A Delsarte–Yudin test of the axes through a Reed–Solomon code of length 7 and dimension 4 over GF(7) as a ground state of 1/r² on ℝP⁴¹

N = 2401 undirected axes in ℝ⁴² act as classical particles. Two at an angle θ have the distance r = sin θ. The energy E sums 1/r² over all 2881200 pairs, and E₀ is its minimum. The candidate is the axes through the values of all polynomials of degree below 4 over GF(7) at 7 fixed points, with each symbol replaced by a vertex of a regular simplex in ℝ⁶ centred at 0 and the whole vector normalized.

Bounds are rounded outwards (lower ones down, upper ones up). Unlike other decimals, differences from a bound (also as percentages) use its printed value.

Words that differ in w places have the inner product 1 − (1/6)w. Any 4 symbols determine a word, so inclusion–exclusion counts its partners as 210 at w = 4, 378 at w = 5, 1008 at w = 6, 804 at w = 7. For axes these inner products are squared.

With t = cos²θ, a pair has f(t) = 1/(1 − t). The zonal polynomials of ℝP⁴¹ are P₁ = (42t − 1)/41, P₂ = (2024t² − 264t + 3)/1763, P₃ = (7360t³ − 2208t² + 138t − 1)/5289, P₄ = (449280t⁴ − 232960t³ + 33600t² − 1344t + 7)/248583, … Decimals are calculated from unrounded values, and then rounded.
t | partners n | f | P₁ | P₂ | P₃ | P₄
0 | 1008 | 1 | −1/41 | 3/1763 | −1/5289 | 7/248583
1/36 | 1182 | 36/35 | 1/246 | −449/285606 | 1877/7711362 | −3.6740×10⁻⁵
1/9 | 210 | 9/8 | 11/123 | −109/142803 | −2063/3855681 | 8.6079×10⁻⁵
So E/N = ½ Σ n f = 344403/280. The candidate's structure factors S_k = 1 + Σ n P_k are S₁ = 0, S₂ = 33166/47601, S₃ = 0.98476, S₄ = 1.0030, so it's a 1-design. Any configuration's S_k are sums of squares, and for h = Σ c_k P_k,
2E/N = 2401c₀ − h(1) + Σ n (f − h) + Σ_(k≥1) c_k S_k.
A bound needs h ≤ f and c₁, c₂, … ≥ 0.

Interpolating f at its own 0, 1/36, 1/36, 1/9, 1/9 gives Newton coefficients 1, 36/35, 1296/1225, 1458/1225, 6561/4900, and h = 1.0256395 + 1.1278639 P₁ + 1.2189401 P₂ + 1.1938527 P₃ + 0.74084661 P₄. It proves E₀/N ≥ 1228.626, and misses the candidate by (c₂S₂ + c₃S₃ + c₄S₄)/2 ≈ 1.38.

In an ideal 2-design, the 2400 partners would have Σt = 337/6, Σt² = 255/88. Radau quadrature puts them at 0 and the root of 14828t − 765, that is at 0, 0.0516, with weights 1311.32, 1088.68. Let h touch f nearby. The divided differences of f at 0, 1/15, 1/15 are
order 0: 1, 15/14, 15/14
order 1: 15/14, 225/196
order 2: 225/196
Newton's products expand as
t = 1/42 + (41/42) P₁
t(t − 1/15) = 1/27720 + (451/7245) P₁ + (1763/2024) P₂
So h = 123821/120736 + (8815/7889) P₁ + (396675/396704) P₂. The slack f − h = (225/196)t(t − 1/15)²/(1 − t) is nonnegative on [0, 1). Hence E₀/N ≥ (2401c₀ − h(1))/2 = (2401 × 123821/120736 − 22/7)/2, and
1229.603 ≤ E₀/N ≤ 1230.011.

These bounds differ by 0.408, which is 54% of the 0.759 saved over random positions. Of the slack, 7.2% comes from t = 1/36, 7.3% from t = 1/9 and 85.5% from S₂.

Lower degrees give 1228.7 (degree 1, contacts at 0.023).